Magnetization steps of spins 1 on a sawtooth ring of 4 triangles

All 8 sites have spin s = 1. H = Σ J Sᵢ·Sⱼ over 12 bonds:
J = 2 on 1–2, 1–8, 2–3, 3–4, 4–5, 5–6, 6–7, 7–8
J = 1 on 1–3, 1–7, 3–5, 5–7
Bound the lowest energy E(S) of each total spin. With M the total Sᶻ, which M are provably the ground state's in H − hM?

Bounds on E(S) are rounded outwards (lower ones down, upper ones up). Gaps, steps and percentages come from the printed numbers.

The polarized state has E(8) = 8×2 + 4×1 = 20. A magnon Σ uᵢS⁻ᵢ lowers this by ε if εuᵢ = Σⱼ J sⱼ(uᵢ − uⱼ). Here Σⱼ J sⱼ is 6 on {1,3,5,7} and 4 on {2,4,6,8}, which leads to ε(ε − 2)²(ε − 4)(ε − 8)⁴ = 0. The largest ε is 8 (4-fold). With each spin split into 2s spins 1/2, magnons are bosons whose hard cores and SᶻSᶻ repulsion (J > 0) only raise the energy, so E(8 − k) ≥ 20 − 8k, and ε is the saturation field. A mode with this ε has u = 2 on {1} and −1 on {2,8}, and 0 elsewhere. Another lives on {4,5,6}. No bond joins these sets, so the bound is attained for k ≤ 2, and M jumps by at least 2 at h = 8.

For S = 6, split H − 9M into solvable pieces, whose minima add up to a lower bound. S(A) sums the spins on the sites A, and a ⊗ b → c gives the sizes of two spins and of their sum. M′ is a piece's own M:
  S₁·S(2,8) − 3M′ is least at 1 ⊗ 2 → 2: −1 − 3×2 = −7; likewise S₃·S(2,4), S₅·S(4,6) and S₇·S(6,8)
  0.5 S(1,2,3)² − 3M′ is least at spin 2: 0.5×6 − 3×2 = −3; likewise S(1,7,8)², S(3,4,5)² and S(5,6,7)²
Bonds in several pieces get their full J: 2×1 = 2 on 1–2 (and bonds equivalent by symmetry). The pieces' fields total 3×3 = 9 on every site. Subtract the squares' s(s+1) terms, 12. The sum is −4×7 − 4×3 − 12 = −52, so at M = S, E(S) ≥ −52 + 9S.

A moment bound minimizes ⟨H⟩ requiring only ⟨O†O⟩ ≥ 0 for spin polynomials O of a given degree (at degree 3, scalars and vectors on connected sites), and that S² acts as S(S+1) in the moments used. From degree 2 it also uses two facts about a sector's lowest state: ⟨[H, Sᵢ·Sⱼ×Sₖ]⟩ = 0, and ⟨[O, [H, O]]⟩ ≥ 0 for O = Σ c Sᵢ·Sⱼ. At S = 6 the sizes are 6 (<0.1 s), 71 (<0.1 s) and 286 (0.3 s) moments. Certified bounds on E(S), with the pieces retuned for each S:
S | multiplets | magnons ≥ | pieces ≥ | degree 1 ≥ | degree 2 ≥ | degree 3 ≥ | trial ≤
7 | 7 | 12.000 | 11.000 | 3.999 | 11.282 | 11.839 | 12.000
6 | 28 | 4.000 | 2.000 | −3.001 | 3.584 | 3.933 | 4.000
5 | 76 | −4.000 | −6.000 | −9.001 | −3.083 | −2.729 | −2.465
4 | 154 | −12.000 | −12.000 | −14.001 | −8.707 | −8.321 | −8.059
3 | 238 | −20.000 | −18.000 | −18.001 | −13.266 | −12.894 | −12.577
2 | 280 | −28.000 | −22.000 | −21.001 | −16.699 | −16.357 | −16.150
1 | 232 | −36.000 | −24.000 | −23.001 | −18.938 | −18.666 | −18.392
0 | 91 | −44.000 | −24.000 | −24.001 | −19.972 | −19.775 | −19.758

Relative to the spectrum's width, about 20 + 19.758 = 39.758, the worst gaps to the trial energies are 61% for magnons (at S = 0), 15% for pieces (at S = 2), 20% for degree 1 (at S = 7), 1.8% for degree 2 (at S = 7) and 0.80% for degree 3 (at S = 3).

M = S is lowest wherever its trial energy − hS is below the lower bound − hS′ of every other spin S′. That proves these steps below saturation:
  M = 0 between h = 0 and −18.666 + 19.758 = 1.092
  M = 1 between h = −18.392 + 19.775 = 1.383 and −16.357 + 18.392 = 2.035
  M = 2 between h = −16.15 + 18.666 = 2.516 and −12.894 + 16.15 = 3.256
  M = 3 between h = −12.577 + 16.357 = 3.78 and −8.321 + 12.577 = 4.256
  M = 4 between h = −8.059 + 12.894 = 4.835 and −2.729 + 8.059 = 5.33
  M = 5 between h = −2.465 + 8.321 = 5.856 and 4 + 2.465 = 6.465
  M = 6 between h = 4 + 2.729 = 6.729 and 12 − 4 = 8
The widest of these, at 3/4 of the full M, spans 16% of the saturation field.